Which occupied and virtual blocks of T1 and T2 matter: 8 electrons in 7 orbitals of 2-azabutadiene with its C1–H6 bond stretched to 2.15 Å

2-azabutadiene (C₃H₅N, SMILES C=CN=C, with its heavy atoms numbered from the left), with its C1–H6 bond stretched from 1.08 to 2.15 Å. Bond lengths in Å: C1–C2 1.33; C1–H5 1.07. We keep 8 electrons in 7 localized RHF/cc-pVDZ orbitals, and freeze the other 22. Filled in the mean field: 1 = σ(C1–H5), 2 = sp(N), 3 = π(C1–C2), 4 = σ(C1–H6). Empty: 5 = σ*(C1–H6), 6 = π*(C1–C2), 7 = σ*(C1–H5).

H = Σ h_pq E_pq + ½ Σ (pq|rs)(E_pq E_rs − δ_qr E_ps), where E_pq = a_p†a_q + b_p†b_q, and a and b annihilate up and down electrons. Our bounds are for this finite model, defined by these rounded integrals, with h_pq = h_qp, (pq|rs) = (qp|rs) = (rs|pq) and all others zero. Repulsion integrals under 10 were replaced by their mean field. All energies are in millihartree.
h11 = −3144, h22 = −2430, h33 = −2683, h44 = −2369, h55 = −2366, h66 = −2395, h77 = −2192, h12 = −6, h13 = 2, h14 = −38, h15 = −29, h17 = −301, h23 = 23, h24 = 1, h26 = −49, h27 = 10, h34 = −1, h36 = −223, h45 = −477, h47 = −41, h56 = −1, h57 = −4, h67 = −9
(11|11) = 707, (11|22) = 167, (11|33) = 385, (11|44) = 319, (11|55) = 379, (11|66) = 386, (11|77) = 645, (22|22) = 723, (22|33) = 247, (22|44) = 173, (22|55) = 180, (22|66) = 288, (22|77) = 168, (33|33) = 457, (33|44) = 290, (33|55) = 338, (33|66) = 459, (33|77) = 373, (44|44) = 441, (44|55) = 451, (44|66) = 288, (44|77) = 310, (55|55) = 503, (55|66) = 339, (55|77) = 370, (66|66) = 494, (66|77) = 373, (77|77) = 645
(13|13) = 23, (14|14) = 19, (15|15) = 26, (16|16) = 28, (17|17) = 150, (26|26) = 20, (35|35) = 11, (36|36) = 130, (37|37) = 13, (45|45) = 162, (46|46) = 10, (47|47) = 16, (56|56) = 13, (57|57) = 22, (67|67) = 17
(11|14) = −22, (11|15) = −16, (11|17) = 23, (11|23) = 17, (11|26) = 29, (11|36) = 114, (11|45) = 128, (11|47) = 37, (22|17) = 19, (22|26) = −77, (22|27) = −10, (22|36) = −52, (22|45) = 24, (22|57) = −10, (33|17) = 74, (33|26) = 29, (33|45) = 104, (33|57) = −26, (44|14) = 25, (44|15) = 23, (44|17) = 54, (44|26) = 15, (44|36) = 62, (44|45) = −14, (44|47) = −11, (55|14) = 23, (55|15) = 20, (55|17) = 84, (55|23) = 11, (55|26) = 21, (55|36) = 81, (55|45) = 22, (55|47) = −11, (66|17) = 79, (66|26) = 27, (66|36) = −18, (66|45) = 105, (66|57) = −23, (77|14) = −23, (77|15) = −15, (77|23) = 15, (77|26) = 27, (77|36) = 105, (77|45) = 124, (77|47) = 35, (77|57) = −13
(13|16) = 24, (13|37) = 14, (13|67) = 17, (14|15) = 21, (14|17) = 23, (14|57) = 11, (15|17) = 10, (15|57) = 17, (16|37) = 16, (16|67) = 19, (17|36) = 38, (17|45) = 42, (17|47) = −18, (17|57) = −12, (23|36) = 19, (26|45) = 11, (34|56) = 10, (35|56) = 11, (36|45) = 40, (37|67) = 14, (45|47) = 11, (45|57) = −17, (46|56) = 11, (47|57) = 13

We want the energy E of the lowest singlet to within 0.4, using only some blocks of the three-index conditions. A block takes each factor from one class of the mean field's orbitals: occupied (o), {1,2,3,4}; virtual (v), {5,6,7}. The variational 2-RDM (two-electron reduced density matrix) lower bound, or bootstrap, is a semidefinite program. Its unknowns are the one- and two-body moments (expectation values), and it minimizes ⟨H⟩ under conditions that the true state meets. The moments that it finds, the minimizer, need not be those of any state. They can be taken real, and averaged over spin rotations. We start with the sum rules ⟨N⟩ = 8, ⟨E_pq N⟩ = 8⟨E_pq⟩ and ⟨S²⟩ = 0, and with ⟨O†O⟩ ≥ 0 for every O that removes two electrons (the P condition), adds two (Q) or moves one (G). At each step we try further conditions, shortlist them, and from that list keep the cheapest that meets the target, or else the cheapest that gains at least half as much as the best. A new block can be a matrix of its own, or share one with other blocks, which adds the entries between them. If it joins the last matrix that we kept, we count only the rise in cost.

For orbital 1, say, α1 = a1†a1, β1 = b1†b1, α1′ = 1 − α1, n1 = E11, m1 = 2 − n1, S1 is its spin, and z1 and d1 project on zero and double occupation. A configuration lists the number of electrons in each orbital. The upper bound comes from a trial state, here the lowest singlet eigenvector, at −12781.266. Its main configurations, with their weights rounded down, are 2222000 87.2%, 2220200 7.8%, 2202020 2.6%, 0222002 0.60%, 2211110 0.32%, 2200220 0.27%. Numbers are computed in floating point unless they are called proved. Proved bounds are rounded outwards. Unproved energies and gains can be off by 1 in their last digit, as we round them so that they add up. Working uses the printed numbers, an expectation value given without working uses the unrounded moments, and a 0 may be a small number rounded.

Step 1. P, Q and G give −12786.402, which leaves a gap of 5.136. We show a few of the moments, rounded, in units of 10⁻⁴. We mostly pick ones that differ a lot from the trial state's, or that a test below depends on.
moment | meaning | trial state | minimizer
m3n6 | holes in π(C1–C2) times electrons in π*(C1–C2) | 1259 | 1424
n5n6 | electrons in σ*(C1–H6) times electrons in π*(C1–C2) | 163 | 295
n6n7 | electrons in π*(C1–C2) times electrons in σ*(C1–H5) | 34 | 125
E65² | a pair from σ*(C1–H6) to π*(C1–C2) | 78 | 302
E71² | a pair from σ(C1–H5) to σ*(C1–H5) | −1648 | −1787
E43E65 | electrons from π(C1–C2) to σ(C1–H6) and from σ*(C1–H6) to π*(C1–C2) | −422 | −705
E63E54 | electrons from π(C1–C2) to π*(C1–C2) and from σ(C1–H6) to σ*(C1–H6) | −1025 | −1338
Against the trial state, the minimizer changes the terms of H that move no electrons by +6.97. Among the others, it saves most on moving two electrons from π(C1–C2) and σ(C1–H6) to σ*(C1–H6) and π*(C1–C2) (−2.50), then a pair from σ(C1–H5) to σ*(C1–H5) (−2.09), then a pair from π(C1–C2) to π*(C1–C2) (−1.96).

To find the numbered tests, we scan thousands of simple three-index inequalities at the minimizer, and pick a few that it breaks, favouring short ones with a large estimated gain.

Erdahl's T2 condition is ⟨O†O + OO†⟩ ≥ 0 for any sum O of products of a creator followed by two annihilators. The three-body terms cancel.
(1) This tests the amplitude for moving two electrons from π(C1–C2) and σ*(C1–H6) to σ(C1–H6) and π*(C1–C2) with the T2 operators u = E56a3, v = E43a3 and w = E65a3, writing (u,v) for ⟨u†v + vu†⟩.
(u,u) = ⟨n6 + ½ m3n5 − ½ m3n6 − ½ n5n6 − 2 S5·S6⟩ = 742 + ½(245) − ½(1424) − ½(295) − 2(−14) = 33
(v,v) = ⟨½ m4 + z3 − ½ m3m4⟩ = ½(1810) + 347 − ½(227) = 1138.5
(w,w) = ⟨n5 − ½ m3n5 + ½ m3n6 − ½ n5n6 − 2 S5·S6⟩ = 1800 − ½(245) + ½(1424) − ½(295) − 2(−14) = 2270
(u,v) = ⟨½ E43E65⟩ = ½(−705) = −352.5
(u,w) = ⟨E65²⟩ = 302
(v,w) = ⟨½ E34E65⟩ = ½(−21) = −10.5
For O = 9u + 3v − w, (O,O) = 81(33) + 9(1138.5) + 2270 + 54(−352.5) − 18(302) − 6(−10.5) = −9218.5, which is impossible. The trial state gives 5126.

T1 is like T2, but for products of three annihilators.
(2) This tests the amplitude for moving a pair from σ*(C1–H6) to π*(C1–C2) with the T1 operators u = a3a6b6, v = a4a5b6 and w = a3a5b5.
(u,u) = ⟨α3α6β6 + α3′α6′β6′⟩ = ⟨½ m3 + d6 − ½ m3n6⟩ = ½(737) + 348 − ½(1424) = 4.5
(v,v) = ⟨α4α5β6 + α4′α5′β6′⟩ = ⟨½ m4 − ¼ m4n5 − ¼ m4n6 + ¼ n5n6 + ⅓ S4·S5 − ⅓ S4·S6 − ⅓ S5·S6⟩ = ½(1810) − ¼(3518) − ¼(280) + ¼(295) + ⅓(−41) − ⅓(15) − ⅓(−14) = 15.25
(w,w) = ⟨α3α5β5 + α3′α5′β5′⟩ = ⟨½ m3 + d5 − ½ m3n5⟩ = ½(737) + 863 − ½(245) = 1109
(u,v) = ⟨a3†a6†a5a4⟩ = ⟨⅙ E34E65 − ⅙ E64E35⟩ = ⅙(−21) − ⅙(−25) ≈ 0.7
(u,w) = ⟨a6†b6†b5a5⟩ = ⟨½ E65²⟩ = ½(302) = 151
(v,w) = ⟨a4†b6†b5a3⟩ = ⟨⅓ E43E65 + ⅙ E63E45⟩ = ⅓(−705) + ⅙(631) ≈ −130
For O = 6u − 4v − w, (O,O) = 36(4.5) + 16(15.25) + 1109 − 48(0.7) − 12(151) + 8(−130) ≈ −1371, which is impossible. The trial state gives 740.

A condition's cost is its number of Lagrange multipliers: one for an equation or inequality, and r(r + 1)/2 for each spin block with r rows, which makes 3724 for P, Q and G. Its least eigenvalue is that of its matrix at the current minimizer, in the moments' units, with a row for each distinct product of operators. Its gain is the rise in the bound when we add it and solve again.
condition | cost | least eigenvalue | gain
T1 on ooo | 220 | 8715 | 0.000
T1 on oov | 1347 | −59 | 1.541
T1 on ovv | 744 | −47 | 1.151
T1 on vvv | 37 | 8715 | 0.000
T2 on o†oo | 2380 | −4.3 | 0.006
T2 on o†ov | 5832 | −52 | 1.784
T2 on o†vv | 744 | 8685 | 0.000
T2 on v†oo | 1347 | 8694 | 0.000
T2 on v†ov | 3294 | −53 | 1.103
T2 on v†vv | 423 | 1.6 | 0.000
We keep T1 on ovv, and the gap falls to 3.985.

Step 2.
moment | meaning | trial state | minimizer
m3 | holes in π(C1–C2) | 661 | 735
z1 | σ(C1–H5) empty | 75 | 96
m1n7 | holes in σ(C1–H5) times electrons in σ*(C1–H5) | 322 | 382
n6n7 | electrons in π*(C1–C2) times electrons in σ*(C1–H5) | 34 | 117
E63E54 | electrons from π(C1–C2) to π*(C1–C2) and from σ(C1–H6) to σ*(C1–H6) | −1025 | −1361

(3) This tests the amplitude for moving two electrons from σ(C1–H5) and π*(C1–C2) to π(C1–C2) and σ*(C1–H5) with the T2 operators u = E31a7, v = E67a7 and w = E13a7.
(u,u) = ⟨m1 − ½ m1m3 − ½ m1n7 + ½ m3n7 − 2 S1·S3⟩ = 212 − ½(88) − ½(382) + ½(106) − 2(−9) = 48
(v,v) = ⟨½ n6 + d7 − ½ n6n7⟩ = ½(723) + 89 − ½(117) = 392
(w,w) = ⟨m3 − ½ m1m3 + ½ m1n7 − ½ m3n7 − 2 S1·S3⟩ = 735 − ½(88) + ½(382) − ½(106) − 2(−9) = 847
(u,v) = ⟨½ E31E76⟩ = ½(−307) = −153.5
(u,w) = ⟨E31²⟩ = 90
(v,w) = ⟨½ E13E76⟩ = ½(−4) = −2
For O = 10u + 4v − w, (O,O) = 100(48) + 16(392) + 847 + 80(−153.5) − 20(90) − 8(−2) = −2145, which is impossible. The trial state gives 1913.

(4) This tests the amplitude for moving two electrons from σ(C1–H5) and π*(C1–C2) to π(C1–C2) and σ*(C1–H5) with the T2 operators u = b1†a1a7, v = b1†a3a6 and w = b3†a1a6.
(u,u) = ⟨α1β1′α7 + α1′β1α7′⟩ = ⟨½ m1 − z1 + ⅔ S1·S7⟩ = ½(212) − 96 + ⅔(−13) ≈ 1.3
(v,v) = ⟨β1′α3α6 + β1α3′α6′⟩ = ⟨½ m3 − ¼ m1m3 + ¼ m1n6 − ¼ m3n6 + ⅓ S1·S3 + ⅓ S1·S6 + ⅓ S3·S6⟩ = ½(735) − ¼(88) + ¼(95) − ¼(1366) + ⅓(−9) + ⅓(6) + ⅓(−29) ≈ 17.1
(w,w) = ⟨α1β3′α6 + α1′β3α6′⟩ = ⟨½ m1 − ¼ m1m3 − ¼ m1n6 + ¼ m3n6 + ⅓ S1·S3 + ⅓ S1·S6 + ⅓ S3·S6⟩ = ½(212) − ¼(88) − ¼(95) + ¼(1366) + ⅓(−9) + ⅓(6) + ⅓(−29) ≈ 391
(u,v) = ⟨a1†a7†a6a3⟩ = ⟨⅙ E13E76 − ⅙ E73E16⟩ = ⅙(−4) − ⅙(1) ≈ −0.8
(u,w) = ⟨−a7†b3†b1a6⟩ = ⟨−⅓ E31E76 − ⅙ E71E36⟩ = −⅓(−307) − ⅙(202) ≈ 69
(v,w) = ⟨−a3†b3†b1a1⟩ = ⟨−½ E31²⟩ = −½(90) = −45
For O = 6u − 2v − w, (O,O) = 36(1.3) + 4(17.1) + 391 − 24(−0.8) − 12(69) + 4(−45) ≈ −483, which is impossible. The trial state gives 118.

From here on we list a block on its own only if its least eigenvalue is negative, and among the six lowest for single blocks. We try only a few shared matrices: up to five that add a block to the last matrix that we kept and, from step 3, up to two that pair new blocks of the other type, T1 or T2. Where there are more to choose from, we compare their least eigenvalues, and favour low ones. We solve with 12 conditions, and list 6.
condition | cost | least eigenvalue | gain
T1 on oov | 1347 | −26 | 0.763
T2 on o†ov | 5832 | −19 | 0.755
T2 on v†ov | 3294 | −11 | 0.229
T1 on ovv and ooo in one matrix | 988 | −20 | 0.646
T1 on ovv and oov in one matrix | 3291 | −45 | 1.678
T1 on ovv and vvv in one matrix | 337 | −10 | 0.105
We keep T1 on ovv and oov in one matrix, and the gap falls to 2.307.

Step 3.
moment | meaning | trial state | minimizer
z1 | σ(C1–H5) empty | 75 | 82
S3·S4 | spin correlation of π(C1–C2) and σ(C1–H6) | −14 | −28
S5·S6 | spin correlation of σ*(C1–H6) and π*(C1–C2) | −14 | −32
E31E76 | electrons from σ(C1–H5) to π(C1–C2) and from π*(C1–C2) to σ*(C1–H5) | −242 | −306
E63E54 | electrons from π(C1–C2) to π*(C1–C2) and from σ(C1–H6) to σ*(C1–H6) | −1025 | −1258

(5) This tests the amplitude for moving two electrons from σ(C1–H5) and π*(C1–C2) to π(C1–C2) and σ*(C1–H5) with the T2 operators u = b1†a1a7, v = b1†a3a6 and w = b3†a1a6.
(u,u) = ⟨α1β1′α7 + α1′β1α7′⟩ = ⟨½ m1 − z1 + ⅔ S1·S7⟩ = ½(201) − 82 + ⅔(−15) = 8.5
(v,v) = ⟨β1′α3α6 + β1α3′α6′⟩ = ⟨½ m3 − ¼ m1m3 + ¼ m1n6 − ¼ m3n6 + ⅓ S1·S3 + ⅓ S1·S6 + ⅓ S3·S6⟩ = ½(704) − ¼(71) + ¼(77) − ¼(1314) + ⅓(−22) + ⅓(5) + ⅓(−27) ≈ 10.3
(w,w) = ⟨α1β3′α6 + α1′β3α6′⟩ = ⟨½ m1 − ¼ m1m3 − ¼ m1n6 + ¼ m3n6 + ⅓ S1·S3 + ⅓ S1·S6 + ⅓ S3·S6⟩ = ½(201) − ¼(71) − ¼(77) + ¼(1314) + ⅓(−22) + ⅓(5) + ⅓(−27) ≈ 377
(u,v) = ⟨a1†a7†a6a3⟩ = ⟨⅙ E13E76 − ⅙ E73E16⟩ = ⅙(−12) − ⅙(5) ≈ −2.8
(u,w) = ⟨−a7†b3†b1a6⟩ = ⟨−⅓ E31E76 − ⅙ E71E36⟩ = −⅓(−306) − ⅙(208) ≈ 67
(v,w) = ⟨−a3†b3†b1a1⟩ = ⟨−½ E31²⟩ = −½(57) = −28.5
For O = 5u − v − w, (O,O) = 25(8.5) + 10.3 + 377 − 10(−2.8) − 10(67) + 2(−28.5) ≈ −99, which is impossible. The trial state gives 101.

We solve with 12 conditions, and list 6.
condition | cost | least eigenvalue | gain
T2 on o†ov | 5832 | −6.8 | 0.156
T2 on v†ov | 3294 | −0.85 | 0.007
T1 on ovv, oov and ooo in one matrix | 2020 | −16 | 0.643
T1 on ovv, oov and vvv in one matrix | 739 | −9.3 | 0.438
T2 on o†oo and o†ov in one matrix | 15508 | −15 | 0.404
T2 on o†ov and v†oo in one matrix | 12651 | −12 | 0.466
The last addition has cut the gain of T2 on v†ov from 0.229 to 0.007. We keep T1 on ovv, oov and vvv in one matrix, and the gap falls to 1.869.

Step 4. The unit is now 10⁻⁵.
moment | meaning | trial state | minimizer
z4 | σ(C1–H6) empty | 8488 | 8631
m3m4 | holes in π(C1–C2) times holes in σ(C1–H6) | 1573 | 1051
S3·S4 | spin correlation of π(C1–C2) and σ(C1–H6) | −136 | −223
S5·S6 | spin correlation of σ*(C1–H6) and π*(C1–C2) | −141 | −236
E63E54 | electrons from π(C1–C2) to π*(C1–C2) and from σ(C1–H6) to σ*(C1–H6) | −10253 | −12422
Against the trial state, the minimizer changes the terms of H that move no electrons by +3.08. Among the others, it saves most on moving two electrons from π(C1–C2) and σ(C1–H6) to σ*(C1–H6) and π*(C1–C2) (−1.74), then two electrons from σ(C1–H5) and σ(C1–H6) to σ*(C1–H6) and σ*(C1–H5) (−0.78), then two electrons from σ(C1–H5) and π(C1–C2) to π*(C1–C2) and σ*(C1–H5) (−0.77).

(6) This tests the spins and occupations of π(C1–C2), σ(C1–H6) and σ*(C1–H6) with the T2 operators u = b4†a4a5, v = b3†a3a5 and w = b1†a1a5.
(u,u) = ⟨α4β4′α5 + α4′β4α5′⟩ = ⟨½ m4 − z4 + ⅔ S4·S5⟩ = ½(17920) − 8631 + ⅔(−410) ≈ 56
(v,v) = ⟨α3β3′α5 + α3′β3α5′⟩ = ⟨½ m3 − z3 + ⅔ S3·S5⟩ = ½(6942) − 3105 + ⅔(130) ≈ 453
(w,w) = ⟨α1β1′α5 + α1′β1α5′⟩ = ⟨½ m1 − z1 + ⅔ S1·S5⟩ = ½(1962) − 803 + ⅔(36) = 202
(u,v) = ⟨−a3†b4†b3a4⟩ = ⟨⅔ S3·S4⟩ = ⅔(−223) ≈ −149
(u,w) = ⟨−a1†b4†b1a4⟩ = ⟨⅔ S1·S4⟩ = ⅔(−22) ≈ −14.7
(v,w) = ⟨−a1†b3†b1a3⟩ = ⟨⅔ S1·S3⟩ = ⅔(−194) ≈ −129
For O = 12u + 5v + 4w, (O,O) = 144(56) + 25(453) + 16(202) + 120(−149) + 96(−14.7) + 40(−129) ≈ −1830, which is impossible. The trial state gives 3239.

We solve with 10 conditions, and list 6.
condition | cost | least eigenvalue | gain
T2 on o†oo | 2380 | −2.7 | 0.000
T2 on o†ov | 5832 | −51 | 0.138
T2 on v†ov | 3294 | −16 | 0.005
T1 on ovv, oov, vvv and ooo in one matrix | 2184 | −87 | 0.383
T2 on o†oo and o†ov in one matrix | 15508 | −159 | 0.404
T2 on o†ov and v†ov in one matrix | 17766 | −121 | 0.406
We keep T1 on ovv, oov, vvv and ooo in one matrix, and the gap falls to 1.486.

Step 5. The unit is now 10⁻⁴.
moment | meaning | trial state | minimizer
m3m4 | holes in π(C1–C2) times holes in σ(C1–H6) | 157 | 86
m3n5 | holes in π(C1–C2) times electrons in σ*(C1–H6) | 162 | 99
m4n6 | holes in σ(C1–H6) times electrons in π*(C1–C2) | 166 | 98
E63E54 | electrons from π(C1–C2) to π*(C1–C2) and from σ(C1–H6) to σ*(C1–H6) | −1025 | −1190
E71E54 | electrons from σ(C1–H5) to σ*(C1–H5) and from σ(C1–H6) to σ*(C1–H6) | −696 | −811

We solve with 8 conditions, and list 5.
condition | cost | least eigenvalue | gain
T2 on o†oo | 2380 | −0.10 | 0.000
T2 on o†ov | 5832 | −2.5 | 0.048
T2 on v†ov | 3294 | −0.87 | 0.002
T2 on o†oo and o†ov in one matrix | 15508 | −13 | 0.313
T2 on o†ov and v†ov in one matrix | 17766 | −12 | 0.291
We keep T2 on o†oo and o†ov in one matrix, and the gap falls to 1.173.

Step 6.
moment | meaning | trial state | minimizer
m3m4 | holes in π(C1–C2) times holes in σ(C1–H6) | 157 | 77
m3n5 | holes in π(C1–C2) times electrons in σ*(C1–H6) | 162 | 87
m4n6 | holes in σ(C1–H6) times electrons in π*(C1–C2) | 166 | 94
E63E54 | electrons from π(C1–C2) to π*(C1–C2) and from σ(C1–H6) to σ*(C1–H6) | −1025 | −1145
E71E63 | electrons from σ(C1–H5) to σ*(C1–H5) and from π(C1–C2) to π*(C1–C2) | −555 | −610

We solve with 8 conditions, and list 4.
condition | cost | least eigenvalue | gain
T2 on o†oo, o†ov and o†vv in one matrix | 7368 | −5.3 | 0.092
T2 on o†oo, o†ov and v†oo in one matrix | 10323 | −10 | 0.389
T2 on o†oo, o†ov and v†ov in one matrix | 17406 | −1.7 | 0.087
T2 on o†oo, o†ov and v†vv in one matrix | 5391 | −1.1 | 0.025
We keep T2 on o†oo, o†ov and v†oo in one matrix, and the gap falls to 0.784.

Step 7.
moment | meaning | trial state | minimizer
m3m4 | holes in π(C1–C2) times holes in σ(C1–H6) | 157 | 75
m3n5 | holes in π(C1–C2) times electrons in σ*(C1–H6) | 162 | 87
m4n6 | holes in σ(C1–H6) times electrons in π*(C1–C2) | 166 | 89
E63E54 | electrons from π(C1–C2) to π*(C1–C2) and from σ(C1–H6) to σ*(C1–H6) | −1025 | −1100
E71E63 | electrons from σ(C1–H5) to σ*(C1–H5) and from π(C1–C2) to π*(C1–C2) | −555 | −612
Against the trial state, the minimizer changes the terms of H that move no electrons by +1.56. Among the others, it saves most on moving two electrons from π(C1–C2) and σ(C1–H6) to σ*(C1–H6) and π*(C1–C2) (−0.60), then two electrons from σ(C1–H5) and π(C1–C2) to π*(C1–C2) and σ*(C1–H5) (−0.47), then an electron from π(C1–C2) to π*(C1–C2) (−0.19).

We solve with 6 conditions, and list 3.
condition | cost | least eigenvalue | gain
T2 on o†oo, o†ov, v†oo and o†vv in one matrix | 9312 | −1.8 | 0.032
T2 on o†oo, o†ov, v†oo and v†ov in one matrix | 21510 | −5.6 | 0.179
T2 on o†oo, o†ov, v†oo and v†vv in one matrix | 6849 | −3.1 | 0.194
We keep T2 on o†oo, o†ov, v†oo and v†vv in one matrix, and the gap falls to 0.590.

We stop here, at our limit of seven steps.

T2′ extends T2 by letting each of its two squares add its own single annihilators, on any of the same orbitals, to O.
These seven additions cost 39638, and fall short of the target. Leaving out each matrix in turn would lose 1.019 and 0.896. For comparison, P, Q and G would leave 1.486 with all of T1 at a cost of 6958, or 0.184 with all of T2′ at a cost of 74781.

For the conditions that we kept, the Lagrange multipliers write H as a constant plus terms with nonnegative expectation values (a sum-of-squares certificate, too long to print). Rounding them and the trial state, checking in exact arithmetic and rounding the result outwards proves −12781.856 ≤ E ≤ −12781.265.
Evaluating the certificate in the trial state shows where the remaining gap is, rounded so as to add up: 0.006 in P, 0.035 in Q, 0.202 in G, 0.143 in T1 on ovv, oov, vvv and ooo in one matrix and 0.204 in T2 on o†oo, o†ov, v†oo and v†vv in one matrix.